4-state Potts model on the body-centred tetragonal lattice, with J₁, J₂ and J₃

The infinite body-centred tetragonal lattice consists of the integer points (x, y, z) with all three coordinates even or all odd, with metric R² = x² + y² + 3z². Each site has one of 4 colours s, and H = Σ J δ(sᵢ, sⱼ), counting each pair once, with couplings labelled by symmetry class.

class | R² | example | pairs per site
1 | 4 | (0,0,0) to (2,0,0) | 2
2 | 5 | (0,0,0) to (1,1,1) | 4
3 | 8 | (0,0,0) to (2,2,0) | 2

Bound the ground-state energy per site, E₀, for (J₁, J₂, J₃) = (3, −2, 2), (−5, −1, 4), (−3, −1, 2) and (5, −3, 1).

With spatial averages P = ⟨δ(sᵢ, sⱼ)⟩, the energy per site is E = 2J₁P₁ + 4J₂P₂ + 2J₃P₃. An inequality that holds in every state of a small cluster can be averaged over all the cluster's symmetry images. That makes it a linear constraint on these moments in any configuration, periodic or not. Below, a, b, c, … are the values on a cluster's sites, in order, and brackets give the classes of their pairs. Each step adds a constraint that the last optimum violates, and minimizes E again. The steps were picked from a wider search, with the final certificate known.

For (3, −2, 2), E = 6P₁ − 8P₂ + 4P₃. Term by term, E ≥ −8 at the moments (P₁, P₂, P₃) = (0, 1, 0).
On the triangle a (0,0,0), b (2,2,0), c (1,1,1) [ac, bc in class 2; ab in 3], weights 1, 1, −1 give ⟨Σ N²⟩ = 3 − 4P₂ + 2P₃ ≥ 1, or L₁ = 1 − 2P₂ + P₃ ≥ 0. Here N is the total weight of the sites of one colour, and 4 integers with a given sum have the least Σ N² when as equal as possible. It was −1 at the last optimum; now linear programming gives E ≥ −4 at (0, 1, 1).
On the triangle a (0,0,0), b (2,0,0), c (1,1,1) [ab in 1; ac, bc in 2], weights 1, 1, −1 give ⟨Σ N²⟩ = 3 + 2P₁ − 4P₂ ≥ 1, or L₂ = 1 + P₁ − 2P₂ ≥ 0. It was −1, but (0, 1/2, 0) still reaches −4.
On the tetrahedron a (0,0,0), b (2,0,0), c (0,2,0), d (1,1,1) [ab, ac in 1; ad, bd, cd in 2; bc in 3], weights 1, 1, 1, −1 give ⟨Σ N²⟩ = 4 + 4P₁ − 6P₂ + 2P₃ ≥ 1+1, or L₃ = 1 + 2P₁ − 3P₂ + P₃ ≥ 0. It was −1/2; now E ≥ −8/3 at (0, 1/3, 0).
On a (0,0,0), b (2,0,0), c (0,2,0), d (2,2,0), e (1,1,1) [ab, ac, bd, cd in 1; ae, be, ce, de in 2; ad, bc in 3], weights 1, 1, 1, 1, −1 give ⟨Σ N²⟩ = 5 + 8P₁ − 8P₂ + 4P₃ ≥ 1+1+1, or L₄ = 1 + 4P₁ − 4P₂ + 2P₃ ≥ 0. It was −1/3; now E ≥ −5/2 at (1/4, 1/2, 0).
The certificate is E + 5/2 = L₁ + (3/2)L₄, in which no term is negative. From above, a search of periodic cells suggests colour 1 where 5x − y ≡ 0, 2, 6, 20 mod 24; colour 2 for 4, 8, 10, 14; otherwise colour 3 (12-site cell). Per cell 6 of 24, 24 of 48 and 0 of 24 pairs are alike, which matches the optimum, so E₀ = −5/2.
Relative to the ordering energy (a uniformly random configuration’s energy minus this one’s), 1/2 + 5/2 = 3, the gap went 183%, 50%, 50%, 5.6%, 0, and dropping one constraint reopens it to 5.6% (L₄). Dropping just L₁ costs nothing. For general couplings the multipliers are 2J₃ − J₁ on L₁, −4J₂ − 4J₃ on L₃ and (J₁ + 4J₂ + 4J₃)/2 on L₄. Varying J₂ alone, the proof holds for −11/4 ≤ J₂ ≤ −2.

For (−5, −1, 4), E = −10P₁ − 4P₂ + 8P₃. With L₁ to L₄, E ≥ −12 at (1, 1/2, 0).
On (0,0,0), (2,0,0), (0,2,0) [ab, ac in 1; bc in 3], weights −1, 1, 1 give ⟨Σ N²⟩ = 3 − 4P₁ + 2P₃ ≥ 1, or L₅ = 1 − 2P₁ + P₃ ≥ 0. It was −1; now E ≥ −7 at (1/2, 1/2, 0).
The certificate is E + 7 = 2L₁ + 5L₅ + P₃. Take colour 1 where x − z ≡ 0 mod 4; otherwise colour 2 (2-site cell). Per cell 2 of 4, 4 of 8 and 0 of 4 pairs are alike, which matches the optimum, so E₀ = −7.
Relative to the ordering energy, −3/2 + 7 = 11/2, the gap went 91%, 0, and dropping one constraint reopens it to 12% (L₁) or 91% (L₅). The simpler choice of colour 1 everywhere has moments (1, 1, 1), so the certificate's nonzero term is P₃ = 1, and it lies 1 above the lower bound.

For (−3, −1, 2), E = −6P₁ − 4P₂ + 4P₃. With L₁ to L₅, E ≥ −6 at (1, 1, 1).
The certificate is E + 6 = 2L₁ + 2L₅ + 2(1 − P₁). Take colour 1 everywhere. Per cell 2 of 2, 4 of 4 and 2 of 2 pairs are alike, which matches the optimum, so E₀ = −6.
Relative to the ordering energy, −3/2 + 6 = 9/2, dropping one constraint reopens the gap to 44% (L₅). Dropping just L₁ costs nothing. As P₂ = 1 − (1/2)L₁ + (1/2)L₅ − (1 − P₁), and P₂ ≤ 1 always, any configuration within ε of E₀ has 1 − (1/2)ε ≤ P₂ ≤ 1.

For (5, −3, 1), E = 10P₁ − 12P₂ + 2P₃. With L₁ to L₅, E ≥ −5 at (0, 1/2, 1/2).
The certificate is E + 5 = 4L₂ + L₄ + 2P₁. Take colour 1 where x − y ≡ 0 mod 3; colour 2 for 1; otherwise colour 3 (3-site cell). Per cell 0 of 6, 6 of 12 and 3 of 6 pairs are alike, which matches the optimum, so E₀ = −5.
Relative to the ordering energy, 5, dropping one constraint reopens the gap to 20% (L₂). Dropping just L₄ costs nothing. For general couplings the multipliers are −2J₂ − 2J₃ on L₂, J₃ on L₄ and 2J₁ + 2J₂ − 2J₃ on P₁. Varying J₂ alone, the proof holds for −4 ≤ J₂ ≤ −1. Above −1 the structure is beaten by colour 1 at (0,0,0); colour 2 at (2,0,0); colour 3 at (0,2,0); otherwise colour 4, with periods (1,1,1), (3,−1,−1), (−1,3,−1) (4-site cell), with moments (0, 1/4, 0).

The searches whose results were kept took 0.4 s.